Three-index inequalities that P, Q and G leave violated

Example 1: FeB at 2.25 Å (quartet), in 6-31G

FeB, with its nuclei 2.25 Å apart along z. We keep 11 electrons in 26 localized ROHF/6-31G orbitals of the quartet, and freeze 20 core electrons. Filled in Hartree–Fock: 1 = dx²−y²(Fe), 2 = dπ(Fe), 3 = dπ′(Fe), 4 = σ(Fe–B). Half filled: 5 = σ*(Fe–B), 6 = sp(B), 7 = p(B). Empty: 8 = dxy(Fe), 9 = dz²(Fe), 10 = p′(B). Outer (empty, and beyond the valence shells): 11–22 = s, px, py, pz, px′, py′, pz′, dxy, dyz, dz², dxz, dx²−y² on Fe; 23–26 = s, px, py, pz on B.

H is the Hamiltonian in these orbitals, defined by its integrals rounded to doubles, and E₀ is its lowest quartet energy, in this finite basis and not the continuum. Energies are in millihartree, measured from the Hartree–Fock energy, rounded to −1286.59928 hartree. Hartree–Fock means the solution that our iterations reach, which need not be the lowest. Bounds are proved, rounding errors included, and other numbers are only computed. The bounds are rounded outwards, and the windows between them come from the printed numbers. A solve can stop short of its optimum, usually by under 0.1 millihartree, so two solves of the same program can differ slightly.

A lower bound L comes from a semidefinite program that writes H − L as a sum of squares, plus terms that vanish at this electron number and spin. The P, Q and G conditions supply the squares O†O in which O is a sum of terms a_p a_q (P), of terms a†_p a†_q (Q), or of terms a†_p a_q and a constant (G). The T2′ condition supplies (C + u)†(C + u) + (C + v)(C + v)†, whose three-body parts cancel. Here C is a sum of cubic terms a†_p a_q a_r, and u and v are sums of single annihilators. The T1 condition supplies C†C + CC† with C a sum of terms a_p a_q a_r. We take the state with S_z = S, and call cubic terms doublet or quartet as they change S_z by ½ or 3/2. The quartet part of T2′ has no u or v, so it is plain T2. The dual program minimizes the energy over one- and two-electron density matrices that give the vanishing terms a zero mean and no allowed square a negative one. No real state need have these relaxed density matrices. A square's mean is a quadratic form in its coefficients, so each condition says that this form's matrix has no negative eigenvalue. To write it, we normal-order the terms with respect to Hartree–Fock, and count distinct products of spin-orbital operators as orthonormal.

An upper bound comes from a trial state, for which we try two or more choices of orbitals and starting point, suggested by a rough solve with the whole T2′ doublet, and keep the most promising. Apart from the bound, we compute the state's second-order perturbation correction, from a random sample of its terms if there are too many to sum.

A selected-CI trial state of about 1 million determinants in natural orbitals gives E₀ ≤ −341.8, and second-order perturbation theory would lower its energy by 2.5. P, Q and G give E₀ ≥ −446.9, so the window between the bounds is 105.1 wide.

We show by hand that no state has the relaxed density matrices of P, Q and G. Any C that is cubic in creators and annihilators has {C†, C} = C†C + CC† ≥ 0, and this anticommutator is at most a two-electron operator. To find short C that violate it, we take the terms that weigh most in the lowest eigenvectors of the T1 and T2 matrices, up to 900 for each spin and symmetry, and run a beam search over sums of up to four of them. Here are a few, picked for both violation and variety, with their coefficients rounded to integers. Spin orbitals are written as an orbital's number and a spin, n is a†a, and means are in thousandths. Everything is real, so ⟨{B†, A}⟩ = ⟨{A†, B}⟩.

Inequality 1 is of type T1, on 1 = dx²−y²(Fe) and 8 = dxy(Fe).
Let C = a8↓ a1↓ a1↑.
{C†, C} = 1 − n1↑ − n1↓ − n8↓ + n1↑ n1↓ + n1↑ n8↓ + n1↓ n8↓
operator | trial state | relaxed
n1↑ | 956.9 | 928.4
n1↓ | 40.8 | 198.7
n8↓ | 40.7 | 198.7
n1↑ n1↓ | 2.6 | 128.5
n1↑ n8↓ | 40.0 | 149.3
n1↓ n8↓ | 2.6 | 14.2
At the relaxed density matrices:
⟨{C†, C}⟩ = 1000 − 928.4 − 198.7 − 198.7 + 128.5 + 149.3 + 14.2 = −33.8
That is negative, where the trial state gives 6.8. Imposing T1 on this triple of orbitals, with every choice of spins, raises the lower bound by 0.19.

Inequality 2 is of type T1, on 1 = dx²−y²(Fe), 2 = dπ(Fe), 3 = dπ′(Fe) and 8 = dxy(Fe).
Let A = a8↓ a1↓ a8↑ and B = a3↓ a2↓ a8↑.
{A†, A} = 1 − n8↑ − n1↓ − n8↓ + n1↓ n8↑ + n8↑ n8↓ + n1↓ n8↓
{B†, B} = 1 − n8↑ − n2↓ − n3↓ + n2↓ n8↑ + n3↓ n8↑ + n2↓ n3↓
{A†, B} = a†1↓ a†8↓ a3↓ a2↓
operator | trial state | relaxed
n8↑ | 955.0 | 926.6
n1↓ | 40.8 | 198.7
n8↓ | 40.7 | 198.7
n1↓ n8↑ | 40.0 | 149.0
n8↑ n8↓ | 2.7 | 128.7
n1↓ n8↓ | 2.6 | 14.2
a†1↓ a†8↓ a3↓ a2↓ | 20.1 | 36.8
n2↓ | 595.5 | 337.3
n3↓ | 595.5 | 340.1
n2↓ n8↑ | 573.4 | 308.4
n3↓ n8↑ | 573.3 | 310.1
n2↓ n3↓ | 219.3 | 95.9
At the relaxed density matrices:
⟨{A†, A}⟩ = 1000 − 926.6 − 198.7 − 198.7 + 149.0 + 128.7 + 14.2 = −32.1
⟨{B†, B}⟩ = 1000 − 926.6 − 337.3 − 340.1 + 308.4 + 310.1 + 95.9 = 110.4
⟨{A†, B}⟩ = 36.8
Take C = 3A − B. Then ⟨{C†, C}⟩ = −9·32.1 + 110.4 − 6·36.8 = −399.3.
That is negative, where the trial state gives 178.6. Imposing T1 on these triples of orbitals, with every choice of spins, raises the lower bound by 0.60.

Inequality 3 is of type T1, on 4 = σ(Fe–B), 7 = p(B) and 10 = p′(B).
Let A = a7↑ a4↑ a10↓ and B = a10↑ a4↑ a7↓.
{A†, A} = 1 − n4↑ − n7↑ − n10↓ + n4↑ n7↑ + n4↑ n10↓ + n7↑ n10↓
{B†, B} = 1 − n4↑ − n10↑ − n7↓ + n4↑ n10↑ + n4↑ n7↓ + n7↓ n10↑
{A†, B} = a†7↑ a†10↓ a7↓ a10↑
operator | trial state | relaxed
n4↑ | 954.3 | 906.5
n7↑ | 104.0 | 194.2
n10↓ | 336.2 | 275.3
n4↑ n7↑ | 91.2 | 144.5
n4↑ n10↓ | 314.1 | 221.8
n7↑ n10↓ | 12.4 | 44.7
a†7↑ a†10↓ a7↓ a10↑ | −2.8 | −42.6
n10↑ | 99.7 | 178.6
n7↓ | 352.2 | 290.9
n4↑ n10↑ | 86.7 | 128.6
n4↑ n7↓ | 330.5 | 239.3
n7↓ n10↑ | 12.7 | 43.7
At the relaxed density matrices:
⟨{A†, A}⟩ = 1000 − 906.5 − 194.2 − 275.3 + 144.5 + 221.8 + 44.7 = 35.0
⟨{B†, B}⟩ = 1000 − 906.5 − 178.6 − 290.9 + 128.6 + 239.3 + 43.7 = 35.6
⟨{A†, B}⟩ = −42.6
Take C = A + B. Then ⟨{C†, C}⟩ = 35.0 + 35.6 − 2·42.6 = −14.6.
That is negative, where the trial state gives 41.3. Imposing T1 on these triples of orbitals, with every choice of spins, raises the lower bound by 0.09.

Inequality 4 is of type T2, on 4 = σ(Fe–B), 5 = σ*(Fe–B) and 6 = sp(B).
Let A = a†4↓ a6↓ a4↑, B = a†4↓ a6↓ a6↑ and D = a†4↓ a5↓ a5↑.
{A†, A} = n4↓ − n4↑ n4↓ + n4↑ n6↓ − n4↓ n6↓
{B†, B} = n4↓ − n4↓ n6↑ + n6↑ n6↓ − n4↓ n6↓
{D†, D} = n4↓ − n4↓ n5↑ + n5↑ n5↓ − n4↓ n5↓
{A†, B} = −n4↓ a†4↑ a6↑ + n6↓ a†4↑ a6↑
{A†, D} = a†4↑ a†6↓ a5↓ a5↑
{B†, D} = a†6↑ a†6↓ a5↓ a5↑
operator | trial state | relaxed
n4↓ | 960.94 | 906.28
n4↑ n4↓ | 931.94 | 877.24
n4↑ n6↓ | 547.98 | 535.56
n4↓ n6↓ | 542.12 | 534.72
n4↓ a†4↑ a6↑ | 68.39 | 66.85
n6↓ a†4↑ a6↑ | 34.60 | 30.17
a†4↑ a†6↓ a5↓ a5↑ | −14.28 | 8.02
n4↓ n6↑ | 380.23 | 419.50
n6↑ n6↓ | 117.09 | 119.58
a†6↑ a†6↓ a5↓ a5↑ | 64.93 | 39.50
n4↓ n5↑ | 693.42 | 632.14
n5↑ n5↓ | 188.96 | 256.24
n4↓ n5↓ | 374.86 | 464.79
At the relaxed density matrices:
⟨{A†, A}⟩ = 906.28 − 877.24 + 535.56 − 534.72 = 29.88
⟨{B†, B}⟩ = 906.28 − 419.50 + 119.58 − 534.72 = 71.64
⟨{D†, D}⟩ = 906.28 − 632.14 + 256.24 − 464.79 = 65.59
⟨{A†, B}⟩ = −66.85 + 30.17 = −36.68
⟨{A†, D}⟩ = 8.02
⟨{B†, D}⟩ = 39.50
Take C = 4A + 3B − 2D. Then ⟨{C†, C}⟩ = 16·29.88 + 9·71.64 + 4·65.59 − 24·36.68 − 16·8.02 − 12·39.50 = −97.44.
That is negative, where the trial state gives 923.72. Imposing T2′ on these triples of orbitals, with every choice of spins and any u and v, raises the lower bound by 0.06.

Inequality 5 is of type T2, on 4 = σ(Fe–B), 5 = σ*(Fe–B) and 6 = sp(B).
Let A = a†4↓ a5↑ a4↑, B = a†4↓ a6↑ a5↑ and D = a†4↓ a6↑ a4↑.
{A†, A} = n4↓ + n4↑ n5↑ − n4↑ n4↓ − n4↓ n5↑
{B†, B} = n4↓ + n5↑ n6↑ − n4↓ n5↑ − n4↓ n6↑
{D†, D} = n4↓ + n4↑ n6↑ − n4↑ n4↓ − n4↓ n6↑
{A†, B} = −n5↑ a†4↑ a6↑ + n4↓ a†4↑ a6↑
{A†, D} = n4↑ a†5↑ a6↑ − n4↓ a†5↑ a6↑
{B†, D} = n6↑ a†5↑ a4↑ − n4↓ a†5↑ a4↑
operator | trial state | relaxed
n4↓ | 960.9 | 906.3
n4↑ n5↑ | 681.4 | 611.3
n4↑ n4↓ | 931.9 | 877.2
n4↓ n5↑ | 693.4 | 632.1
n5↑ a†4↑ a6↑ | 61.9 | 50.2
n4↓ a†4↑ a6↑ | 68.4 | 66.8
n4↑ a†5↑ a6↑ | −278.5 | −222.2
n4↓ a†5↑ a6↑ | −278.9 | −225.5
n5↑ n6↑ | 145.0 | 198.0
n4↓ n6↑ | 380.2 | 419.5
n6↑ a†5↑ a4↑ | 43.9 | 47.0
n4↓ a†5↑ a4↑ | 48.1 | 67.5
n4↑ n6↑ | 367.9 | 416.9
At the relaxed density matrices:
⟨{A†, A}⟩ = 906.3 + 611.3 − 877.2 − 632.1 = 8.3
⟨{B†, B}⟩ = 906.3 + 198.0 − 632.1 − 419.5 = 52.7
⟨{D†, D}⟩ = 906.3 + 416.9 − 877.2 − 419.5 = 26.5
⟨{A†, B}⟩ = −50.2 + 66.8 = 16.6
⟨{A†, D}⟩ = −222.2 + 225.5 = 3.3
⟨{B†, D}⟩ = 47.0 − 67.5 = −20.5
Take C = 2A − B − D. Then ⟨{C†, C}⟩ = 4·8.3 + 52.7 + 26.5 − 4·16.6 − 4·3.3 − 2·20.5 = −8.2.
That is negative, where the trial state gives 81.0. Imposing T2′ on these triples of orbitals, with every choice of spins and any u and v, raises the lower bound by less than 0.01.

Inequality 6 is of type T1, on 3 = dπ′(Fe), 4 = σ(Fe–B), 6 = sp(B), 7 = p(B) and 10 = p′(B).
Let A = a10↑ a4↑ a10↓, B = a7↑ a4↑ a7↓, D = a10↑ a4↑ a3↓ and F = a10↑ a6↑ a10↓.
{A†, A} = 1 − n4↑ − n10↑ − n10↓ + n4↑ n10↑ + n4↑ n10↓ + n10↑ n10↓
{B†, B} = 1 − n4↑ − n7↑ − n7↓ + n4↑ n7↑ + n4↑ n7↓ + n7↑ n7↓
{D†, D} = 1 − n4↑ − n10↑ − n3↓ + n4↑ n10↑ + n3↓ n4↑ + n3↓ n10↑
{F†, F} = 1 − n6↑ − n10↑ − n10↓ + n6↑ n10↑ + n6↑ n10↓ + n10↑ n10↓
{A†, B} = a†10↑ a†10↓ a7↓ a7↑
{A†, D} = −a†10↓ a3↓ + n4↑ a†10↓ a3↓ + n10↑ a†10↓ a3↓
{A†, F} = −a†4↑ a6↑ + n10↑ a†4↑ a6↑ + n10↓ a†4↑ a6↑
{B†, D} = a†7↑ a†7↓ a3↓ a10↑
{B†, F} = 0
{D†, F} = a†4↑ a†3↓ a10↓ a6↑
operator | trial state | relaxed
n4↑ | 954.27 | 906.49
n10↑ | 99.70 | 178.60
n10↓ | 336.24 | 275.34
n4↑ n10↑ | 86.65 | 128.59
n4↑ n10↓ | 314.09 | 221.84
n10↑ n10↓ | 13.47 | 29.95
a†10↑ a†10↓ a7↓ a7↑ | 2.83 | 24.90
a†10↓ a3↓ | 252.26 | 166.53
n4↑ a†10↓ a3↓ | 244.13 | 157.90
n10↑ a†10↓ a3↓ | −0.74 | −15.99
a†4↑ a6↑ | 62.99 | 47.52
n10↑ a†4↑ a6↑ | 1.88 | −4.51
n10↓ a†4↑ a6↑ | 17.57 | 2.65
n7↑ | 103.95 | 194.22
n7↓ | 352.20 | 290.87
n4↑ n7↑ | 91.21 | 144.47
n4↑ n7↓ | 330.53 | 239.27
n7↑ n7↓ | 11.94 | 24.14
a†7↑ a†7↓ a3↓ a10↑ | −3.98 | −5.77
n3↓ | 595.45 | 340.08
n3↓ n4↑ | 568.57 | 297.19
n3↓ n10↑ | 48.64 | 84.23
a†4↑ a†3↓ a10↓ a6↑ | 9.46 | 9.50
n6↑ | 393.59 | 453.15
n6↑ n10↑ | 39.98 | 93.35
n6↑ n10↓ | 113.03 | 85.69
At the relaxed density matrices:
⟨{A†, A}⟩ = 1000 − 906.49 − 178.60 − 275.34 + 128.59 + 221.84 + 29.95 = 19.95
⟨{B†, B}⟩ = 1000 − 906.49 − 194.22 − 290.87 + 144.47 + 239.27 + 24.14 = 16.30
⟨{D†, D}⟩ = 1000 − 906.49 − 178.60 − 340.08 + 128.59 + 297.19 + 84.23 = 84.84
⟨{F†, F}⟩ = 1000 − 453.15 − 178.60 − 275.34 + 93.35 + 85.69 + 29.95 = 301.90
⟨{A†, B}⟩ = 24.90
⟨{A†, D}⟩ = −166.53 + 157.90 − 15.99 = −24.62
⟨{A†, F}⟩ = −47.52 − 4.51 + 2.65 = −49.38
⟨{B†, D}⟩ = −5.77
⟨{D†, F}⟩ = 9.50
Take C = 5A − 4B + D + F. Then ⟨{C†, C}⟩ = 25·19.95 + 16·16.30 + 84.84 + 301.90 − 40·24.90 − 10·24.62 − 10·49.38 + 8·5.77 + 2·9.50 = −524.55.
That is negative, where the trial state gives 777.01. Imposing T1 on these triples of orbitals, with every choice of spins, raises the lower bound by 0.20.

Now we try longer operators. For each condition below we find the lowest eigenvector of its whole matrix at the relaxed density matrices of P, Q and G. We rank its cubic terms by their squared coefficient times their diagonal element's height above that eigenvalue. We take the highest, with every choice of spins on the same orbitals, and impose the condition on those alone, with any u and v for T2′. The eigenvalues are those of that smaller matrix, in thousandths. A negative eigenvalue is a violation, and any above −0.05 is shown as 0.

T1 doublet:
cubic terms | lowest eigenvalue | fifth | E₀ ≥ | gain
22 | −46.8 | 0 | −446.2 | 0.7
96 | −58.1 | 0 | −445.4 | 1.5
324 | −60.8 | −12.9 | −444.9 | 2.0
1070 | −62.2 | −23.0 | −443.8 | 3.1
3066 | −62.7 | −35.2 | −439.9 | 7.0
6914 | −62.7 | −37.7 | −436.7 | 10.2
16900 (all) | −62.7 | −53.6 | −432.9 | 14.0

T2 quartet:
cubic terms | lowest eigenvalue | fifth | E₀ ≥ | gain
20 | 0 | 0 | −446.9 | 0.0
60 | −19.1 | 0 | −446.8 | 0.1
200 | −29.9 | −5.1 | −446.6 | 0.3
600 | −33.3 | −13.2 | −446.2 | 0.7
2000 | −34.3 | −19.0 | −445.2 | 1.7
6000 | −34.4 | −23.2 | −441.3 | 5.6
16900 (all) | −34.4 | −23.9 | −439.0 | 7.9

T2′ doublet:
cubic terms | lowest eigenvalue | fifth | E₀ ≥ | gain
52 | 0 | 0 | −446.9 | 0.0
136 | −38.7 | 0 | −446.4 | 0.5
384 | −84.6 | −24.2 | −442.6 | 4.3
1130 | −114.3 | −58.4 | −434.1 | 12.8
3460 | −132.7 | −78.7 | −422.6 | 24.3
9122 | −137.4 | −84.8 | −408.0 | 38.9
52052 (all) | −137.8 | −114.4 | −369.1 | 77.8

Example 2: FeN at 3.00 Å (quartet), in 6-31G

The definitions and methods carry over from above, with every symbol now referring to this example.

FeN, with its nuclei 3.00 Å apart along z. We keep 13 electrons in 26 localized ROHF/6-31G orbitals of the quartet, and freeze 20 core electrons. Filled in Hartree–Fock: 1 = dx²−y²(Fe), 2 = dz²(Fe), 3 = s(Fe), 4 = s(N), 5 = p(N). Half filled: 6 = d(Fe), 7 = d′(Fe), 8 = p′(N). Empty: 9 = d′′(Fe), 10 = p′′(N). Outer (empty, and beyond the valence shells): 11–22 = s, px, py, pz, px′, py′, pz′, dxy, dyz, dz², dxz, dx²−y² on Fe; 23–26 = s, px, py, pz on N.

Energies are in millihartree, measured from the Hartree–Fock energy, rounded to −1316.38369 hartree.

A selected-CI trial state of about 1 million determinants in localized orbitals gives E₀ ≤ −381.9, and second-order perturbation theory would lower its energy by 1.1. P, Q and G give E₀ ≥ −484.5, so the window between the bounds is 102.6 wide.

Inequality 1 is of type T2, on 3 = s(Fe) and 10 = p′′(N).
Let C = a†3↓ a10↑ a3↑.
{C†, C} = n3↓ + n3↑ n10↑ − n3↑ n3↓ − n3↓ n10↑
operator | trial state | relaxed
n3↓ | 941.9 | 909.0
n3↑ n10↑ | 562.8 | 473.9
n3↑ n3↓ | 931.1 | 894.5
n3↓ n10↑ | 564.4 | 512.8
At the relaxed density matrices:
⟨{C†, C}⟩ = 909.0 + 473.9 − 894.5 − 512.8 = −24.4
That is negative, where the trial state gives 9.2. Imposing T2′ on this triple of orbitals, with every choice of spins and any u and v, raises the lower bound by 0.16.

Inequality 2 is of type T1, on 1 = dx²−y²(Fe), 6 = d(Fe) and 7 = d′(Fe).
Let A = a7↓ a6↓ a6↑ and B = a6↓ a1↓ a6↑.
{A†, A} = 1 − n6↑ − n6↓ − n7↓ + n6↑ n6↓ + n6↑ n7↓ + n6↓ n7↓
{B†, B} = 1 − n6↑ − n1↓ − n6↓ + n1↓ n6↑ + n6↑ n6↓ + n1↓ n6↓
{A†, B} = a†7↓ a1↓ − n6↑ a†7↓ a1↓ − n6↓ a†7↓ a1↓
operator | trial state | relaxed
n6↑ | 797.2 | 857.4
n6↓ | 198.6 | 320.7
n7↓ | 198.4 | 318.9
n6↑ n6↓ | 0.4 | 179.0
n6↑ n7↓ | 164.8 | 243.6
n6↓ n7↓ | 32.9 | 62.3
a†7↓ a1↓ | 4.7 | 0.6
n6↑ a†7↓ a1↓ | 3.7 | −12.8
n6↓ a†7↓ a1↓ | 1.0 | −37.6
n1↓ | 991.5 | 319.9
n1↓ n6↑ | 791.2 | 252.3
n1↓ n6↓ | 197.0 | 82.5
At the relaxed density matrices:
⟨{A†, A}⟩ = 1000 − 857.4 − 320.7 − 318.9 + 179.0 + 243.6 + 62.3 = −12.1
⟨{B†, B}⟩ = 1000 − 857.4 − 319.9 − 320.7 + 252.3 + 179.0 + 82.5 = 15.8
⟨{A†, B}⟩ = 0.6 + 12.8 + 37.6 = 51.0
Take C = A − B. Then ⟨{C†, C}⟩ = −12.1 + 15.8 − 2·51.0 = −98.3.
That is negative, where the trial state gives 5.2. Imposing T1 on these triples of orbitals, with every choice of spins, raises the lower bound by 0.25.

Inequality 3 is of type T1, on 1 = dx²−y²(Fe), 6 = d(Fe) and 9 = d′′(Fe).
Let A = a9↓ a1↓ a1↑ and B = a6↓ a1↓ a1↑.
{A†, A} = 1 − n1↑ − n1↓ − n9↓ + n1↑ n1↓ + n1↑ n9↓ + n1↓ n9↓
{B†, B} = 1 − n1↑ − n1↓ − n6↓ + n1↑ n1↓ + n1↑ n6↓ + n1↓ n6↓
{A†, B} = −a†9↓ a6↓ + n1↑ a†9↓ a6↓ + n1↓ a†9↓ a6↓
operator | trial state | relaxed
n1↑ | 993.5 | 857.5
n1↓ | 991.5 | 319.9
n9↓ | 197.9 | 318.6
n1↑ n1↓ | 987.1 | 178.6
n1↑ n9↓ | 196.7 | 244.2
n1↓ n9↓ | 196.3 | 62.2
a†9↓ a6↓ | 0.0 | −0.7
n1↑ a†9↓ a6↓ | 0.0 | 12.9
n1↓ a†9↓ a6↓ | 0.0 | 37.3
n6↓ | 198.6 | 320.7
n1↑ n6↓ | 197.4 | 253.1
n1↓ n6↓ | 197.0 | 82.5
At the relaxed density matrices:
⟨{A†, A}⟩ = 1000 − 857.5 − 319.9 − 318.6 + 178.6 + 244.2 + 62.2 = −11.0
⟨{B†, B}⟩ = 1000 − 857.5 − 319.9 − 320.7 + 178.6 + 253.1 + 82.5 = 16.1
⟨{A†, B}⟩ = 0.7 + 12.9 + 37.3 = 50.9
Take C = A − B. Then ⟨{C†, C}⟩ = −11.0 + 16.1 − 2·50.9 = −96.7.
That is negative, where the trial state gives 395.1. Imposing T1 on these triples of orbitals, with every choice of spins, raises the lower bound by 0.24.

Inequality 4 is of type T1, on 1 = dx²−y²(Fe), 2 = dz²(Fe), 6 = d(Fe), 7 = d′(Fe) and 9 = d′′(Fe).
Let A = a7↓ a6↓ a7↑, B = a7↓ a2↓ a7↑ and D = a9↓ a1↓ a7↑.
{A†, A} = 1 − n7↑ − n6↓ − n7↓ + n6↓ n7↑ + n7↑ n7↓ + n6↓ n7↓
{B†, B} = 1 − n7↑ − n2↓ − n7↓ + n2↓ n7↑ + n7↑ n7↓ + n2↓ n7↓
{D†, D} = 1 − n7↑ − n1↓ − n9↓ + n1↓ n7↑ + n7↑ n9↓ + n1↓ n9↓
{A†, B} = −a†6↓ a2↓ + n7↑ a†6↓ a2↓ + n7↓ a†6↓ a2↓
{A†, D} = a†6↓ a†7↓ a9↓ a1↓
{B†, D} = a†2↓ a†7↓ a9↓ a1↓
operator | trial state | relaxed
n7↑ | 797.0 | 856.3
n6↓ | 198.6 | 320.7
n7↓ | 198.4 | 318.9
n6↓ n7↑ | 165.0 | 244.7
n7↑ n7↓ | 0.2 | 176.5
n6↓ n7↓ | 32.9 | 62.3
a†6↓ a2↓ | 1.2 | 3.0
n7↑ a†6↓ a2↓ | 1.0 | −10.8
n7↓ a†6↓ a2↓ | 0.2 | −35.7
a†6↓ a†7↓ a9↓ a1↓ | 0.0 | −4.4
n2↓ | 205.5 | 333.5
n2↓ n7↑ | 170.5 | 261.0
n2↓ n7↓ | 34.2 | 87.1
a†2↓ a†7↓ a9↓ a1↓ | −0.1 | 38.9
n1↓ | 991.5 | 319.9
n9↓ | 197.9 | 318.6
n1↓ n7↑ | 790.9 | 258.5
n7↑ n9↓ | 164.3 | 262.4
n1↓ n9↓ | 196.3 | 62.2
At the relaxed density matrices:
⟨{A†, A}⟩ = 1000 − 856.3 − 320.7 − 318.9 + 244.7 + 176.5 + 62.3 = −12.4
⟨{B†, B}⟩ = 1000 − 856.3 − 333.5 − 318.9 + 261.0 + 176.5 + 87.1 = 15.9
⟨{D†, D}⟩ = 1000 − 856.3 − 319.9 − 318.6 + 258.5 + 262.4 + 62.2 = 88.3
⟨{A†, B}⟩ = −3.0 − 10.8 − 35.7 = −49.5
⟨{A†, D}⟩ = −4.4
⟨{B†, D}⟩ = 38.9
Take C = 3A + 3B − D. Then ⟨{C†, C}⟩ = −9·12.4 + 9·15.9 + 88.3 − 18·49.5 + 6·4.4 − 6·38.9 = −978.2.
That is negative, where the trial state gives 238.6. Imposing T1 on these triples of orbitals, with every choice of spins, raises the lower bound by 0.27.

Inequality 5 is of type T2, on 3 = s(Fe), 5 = p(N), 7 = d′(Fe), 8 = p′(N) and 10 = p′′(N).
Let A = a†3↓ a5↓ a8↑, B = a†3↓ a8↓ a5↑ and D = a†10↓ a7↓ a8↑.
{A†, A} = n3↓ − n3↓ n8↑ + n5↓ n8↑ − n3↓ n5↓
{B†, B} = n3↓ − n3↓ n5↑ + n5↑ n8↓ − n3↓ n8↓
{D†, D} = n10↓ + n7↓ n8↑ − n8↑ n10↓ − n7↓ n10↓
{A†, B} = a†8↑ a†5↓ a8↓ a5↑
{A†, D} = a†5↓ a†10↓ a7↓ a3↓
{B†, D} = 0
operator | trial state | relaxed
n3↓ | 941.85 | 909.00
n3↓ n8↑ | 559.83 | 506.04
n5↓ n8↑ | 262.67 | 219.25
n3↓ n5↓ | 377.20 | 431.33
a†8↑ a†5↓ a8↓ a5↑ | −261.67 | −200.61
a†5↓ a†10↓ a7↓ a3↓ | −0.31 | −21.55
n3↓ n5↑ | 558.93 | 506.52
n5↑ n8↓ | 262.67 | 219.17
n3↓ n8↓ | 377.83 | 431.03
n10↓ | 389.69 | 449.37
n7↓ n8↑ | 164.07 | 245.29
n8↑ n10↓ | 257.38 | 208.18
n7↓ n10↓ | 33.59 | 107.42
At the relaxed density matrices:
⟨{A†, A}⟩ = 909.00 − 506.04 + 219.25 − 431.33 = 190.88
⟨{B†, B}⟩ = 909.00 − 506.52 + 219.17 − 431.03 = 190.62
⟨{D†, D}⟩ = 449.37 + 245.29 − 208.18 − 107.42 = 379.06
⟨{A†, B}⟩ = −200.61
⟨{A†, D}⟩ = −21.55
Take C = 10A + 10B + D. Then ⟨{C†, C}⟩ = 100·190.88 + 100·190.62 + 379.06 − 200·200.61 − 20·21.55 = −2023.94.
That is negative, where the trial state gives 1447.59. Imposing T2′ on these triples of orbitals, with every choice of spins and any u and v, raises the lower bound by 0.11.

Inequality 6 is of type T1, on 2 = dz²(Fe), 3 = s(Fe), 10 = p′′(N), 11 = outer s(Fe), 14 = outer pz(Fe) and 26 = outer pz(N).
Let A = a14↑ a10↑ a3↑, B = a14↑ a10↑ a2↑, D = a26↑ a10↑ a3↑ and F = a14↑ a11↑ a10↑.
{A†, A} = 1 − n3↑ − n10↑ − n14↑ + n3↑ n10↑ + n3↑ n14↑ + n10↑ n14↑
{B†, B} = 1 − n2↑ − n10↑ − n14↑ + n2↑ n10↑ + n2↑ n14↑ + n10↑ n14↑
{D†, D} = 1 − n3↑ − n10↑ − n26↑ + n3↑ n10↑ + n3↑ n26↑ + n10↑ n26↑
{F†, F} = 1 − n10↑ − n11↑ − n14↑ + n10↑ n11↑ + n10↑ n14↑ + n11↑ n14↑
{A†, B} = −a†3↑ a2↑ + n10↑ a†3↑ a2↑ + n14↑ a†3↑ a2↑
{A†, D} = −a†14↑ a26↑ + n3↑ a†14↑ a26↑ + n10↑ a†14↑ a26↑
{A†, F} = a†3↑ a11↑ − n10↑ a†3↑ a11↑ − n14↑ a†3↑ a11↑
{B†, D} = a†2↑ a†14↑ a26↑ a3↑
{B†, F} = a†2↑ a11↑ − n10↑ a†2↑ a11↑ − n14↑ a†2↑ a11↑
{D†, F} = −a†3↑ a†26↑ a14↑ a11↑
operator | trial state | relaxed
n3↑ | 946.66 | 921.20
n10↑ | 596.15 | 546.05
n14↑ | 21.31 | 32.96
n3↑ n10↑ | 562.78 | 473.91
n3↑ n14↑ | 7.29 | 11.79
n10↑ n14↑ | 9.97 | 9.97
a†3↑ a2↑ | −3.19 | −3.37
n10↑ a†3↑ a2↑ | −3.65 | −7.91
n14↑ a†3↑ a2↑ | −1.52 | −4.48
a†14↑ a26↑ | −6.03 | −9.57
n3↑ a†14↑ a26↑ | −3.43 | −3.81
n10↑ a†14↑ a26↑ | −1.94 | −1.80
a†3↑ a11↑ | −13.06 | −43.09
n10↑ a†3↑ a11↑ | −4.69 | −19.30
n14↑ a†3↑ a11↑ | −0.17 | 0.08
n2↑ | 795.16 | 856.86
n2↑ n10↑ | 428.41 | 411.18
n2↑ n14↑ | 16.40 | 24.01
a†2↑ a†14↑ a26↑ a3↑ | 0.18 | 1.26
a†2↑ a11↑ | −1.15 | −1.24
n10↑ a†2↑ a11↑ | −0.57 | −2.05
n14↑ a†2↑ a11↑ | 0.25 | 0.78
n26↑ | 5.90 | 8.68
n3↑ n26↑ | 4.61 | 3.52
n10↑ n26↑ | 1.21 | 1.19
a†3↑ a†26↑ a14↑ a11↑ | 0.00 | −0.23
n11↑ | 4.22 | 6.89
n10↑ n11↑ | 2.43 | 3.14
n11↑ n14↑ | 0.04 | 0.46
At the relaxed density matrices:
⟨{A†, A}⟩ = 1000 − 921.20 − 546.05 − 32.96 + 473.91 + 11.79 + 9.97 = −4.54
⟨{B†, B}⟩ = 1000 − 856.86 − 546.05 − 32.96 + 411.18 + 24.01 + 9.97 = 9.29
⟨{D†, D}⟩ = 1000 − 921.20 − 546.05 − 8.68 + 473.91 + 3.52 + 1.19 = 2.69
⟨{F†, F}⟩ = 1000 − 546.05 − 6.89 − 32.96 + 3.14 + 9.97 + 0.46 = 427.67
⟨{A†, B}⟩ = 3.37 − 7.91 − 4.48 = −9.02
⟨{A†, D}⟩ = 9.57 − 3.81 − 1.80 = 3.96
⟨{A†, F}⟩ = −43.09 + 19.30 − 0.08 = −23.87
⟨{B†, D}⟩ = 1.26
⟨{B†, F}⟩ = −1.24 + 2.05 − 0.78 = 0.03
⟨{D†, F}⟩ = 0.23
Take C = 10A + 5B − 3D + F. Then ⟨{C†, C}⟩ = −100·4.54 + 25·9.29 + 9·2.69 + 427.67 − 100·9.02 − 60·3.96 − 20·23.87 − 30·1.26 + 10·0.03 − 6·0.23 = −1425.75.
That is negative, where the trial state gives 2800.47. Imposing T1 on these triples of orbitals, with every choice of spins, raises the lower bound by 0.04.

Now we try longer operators.

T1 doublet:
cubic terms | lowest eigenvalue | fifth | E₀ ≥ | gain
28 | −73.2 | 0 | −483.5 | 1.0
80 | −83.6 | −63.3 | −479.6 | 4.9
286 | −86.6 | −70.6 | −478.5 | 6.0
932 | −87.6 | −76.7 | −477.2 | 7.3
2994 | −88.0 | −85.7 | −475.7 | 8.8
8080 | −88.0 | −86.2 | −474.1 | 10.4
16900 (all) | −88.0 | −86.2 | −470.2 | 14.3

T2 quartet:
cubic terms | lowest eigenvalue | fifth | E₀ ≥ | gain
20 | −32.5 | 0 | −484.5 | 0.0
60 | −36.8 | 0 | −484.4 | 0.1
200 | −39.1 | −1.8 | −484.3 | 0.2
600 | −40.0 | −4.7 | −484.3 | 0.2
2000 | −40.3 | −8.0 | −483.6 | 0.9
6000 | −40.3 | −9.6 | −480.5 | 4.0
16900 (all) | −40.3 | −11.9 | −477.1 | 7.4

T2′ doublet:
cubic terms | lowest eigenvalue | fifth | E₀ ≥ | gain
54 | −70.9 | 0 | −483.9 | 0.6
96 | −88.8 | −4.7 | −481.7 | 2.8
296 | −98.7 | −14.2 | −480.4 | 4.1
988 | −101.9 | −73.7 | −478.3 | 6.2
3306 | −103.2 | −83.5 | −476.1 | 8.4
9094 | −103.6 | −87.4 | −467.3 | 17.2
52052 (all) | −103.7 | −94.2 | −415.3 | 69.2